A particle in a heptomino

· · · A
· B C D
E F · ·
G · · ·

A to G are unit squares. Bound the lowest eigenvalue λ of the continuum −∇² in the lettered region, with ψ = 0 on its walls. Is the five-point finite-difference eigenvalue a bound here?

Bounds are rounded outwards (lower ones down, upper ones up). Gaps and percentages come from the printed bounds.

Enlarging the region lowers λ, so the enclosing 4×4 box gives λ ≥ π²(1/16 + 1/16) ≥ 1.233. Rounding it into a disc of the same area 7 also lowers it (Faber–Krahn), so λ ≥ 2.4048²π/7 ≥ 2.595. Along a wall-to-wall chord of length ℓ, the kinetic energy is at least π²/ℓ² per unit probability. Summed over the axis-parallel chords through a point, 1/ℓ² is 1/9 + 1/4 = 13/36 in B and D; 1/4 + 1/4 = 1/2 in E and F; 1/9 + 1 = 10/9 in C; 1/4 + 1 = 5/4 in A and G. So λ ≥ 13π²/36 ≥ 3.564.

The inscribed 3×1 rectangle BCD gives λ ≤ 10π²/9 ≤ 10.97. A better trial state mixes the normalized ground states of four rectangles, each extended by zero: u₁ on BCD (3×1, level 10.97), u₂ on AD (1×2, level 12.34), u₃ on BF (1×2, level 12.34) and u₄ on EF (2×1, level 12.34). Where they overlap, (∫uᵢuⱼ, ∫∇uᵢ·∇uⱼ) is (0.214, 0.767) for u₁u₂ and u₁u₃; (0.360, 1.78) for u₃u₄. These are rounded to the safe side, and ψ = 10u₁ + 5u₂ + 7u₃ + 4u₄ has ∫ψ² ≥ 261.52 and ∫|∇ψ|² ≤ 2491.36, so λ ≤ 9.527.

Hersch's method gives each shared edge its own number p, and adds p∫ψ² over that edge to the energy on one side and −p∫ψ² on the other, which changes nothing in total. Each square then separates into intervals with these Robin coefficients at their ends (∞ at walls), and λ is at least the lowest square's level. The table gives each interval's two coefficients and its ground state, with rounded constants and coordinates measured within the square, and adds up the exact levels, each rounded down.

square | x ends: ground state | y ends: ground state | level ≥
A | (∞, ∞): sin(πx) | (−1.9, ∞): sinh(1.80(1−y)) | 9.86 − 3.24 = 6.62
B | (∞, 1.7): sin(2.22x) | (−0.4, ∞): sin(1.26(1−y)) | 4.94 + 1.59 = 6.53
C | (−1.7, 0.5): cosh(1.76(1−x) + 0.29) | (∞, ∞): sin(πy) | −3.09 + 9.86 = 6.77
D | (−0.5, ∞): sin(1.17(1−x)) | (∞, 1.9): sin(2.27y) | 1.35 + 5.14 = 6.49
E | (∞, −0.5): sin(1.17x) | (1.9, ∞): sin(2.27(1−y)) | 1.35 + 5.14 = 6.49
F | (0.5, ∞): sin(1.84(1−x)) | (∞, 0.4): sin(1.79y) | 3.37 + 3.20 = 6.57
G | (∞, ∞): sin(πx) | (∞, −1.9): sinh(1.80y) | 9.86 − 3.24 = 6.62

Hence λ ≥ 6.49, set by D and E. Subdividing tightens this. Each row below uses the optimal p on its grid for the lower bound, and Rayleigh–Ritz with piecewise biquadratic functions for the upper one. Graded parts grow as 1:3:5:… from both ends.

parts per side | numbers p | functions | lower | upper | gap/upper | time
1 | 6 | 13 | 6.56 | 8.43 | 22% | 9 ms
2 equal | 40 | 81 | 7.32 | 8.30 | 12% | 20 ms
4 equal | 192 | 385 | 7.77 | 8.22 | 5.5% | 20 ms
8 equal | 832 | 1665 | 7.99 | 8.19 | 2.4% | 70 ms
8 graded | 832 | 1665 | 8.06 | 8.17 | 1.3% | 70 ms
16 graded | 3456 | 6913 | 8.137 | 8.167 | 0.37% | 0.4 s

The certificate's 6.49 closes 64% of the gap between the chords' 3.564 and the upper bound 8.167.

On a box, the five-point Laplacian always underestimates λ. On this region it gives, in floating point:

spacing | inner points | eigenvalue | verdict
1/2 | 13 | 8.201 | too high
1/3 | 40 | 8.423 | too high
1/4 | 81 | 8.413 | too high
1/6 | 205 | 8.350 | too high
1/8 | 385 | 8.306 | too high
1/12 | 913 | 8.256 | too high
1/16 | 1665 | 8.230 | too high
1/24 | 3841 | 8.205 | too high

So it is not a lower bound here.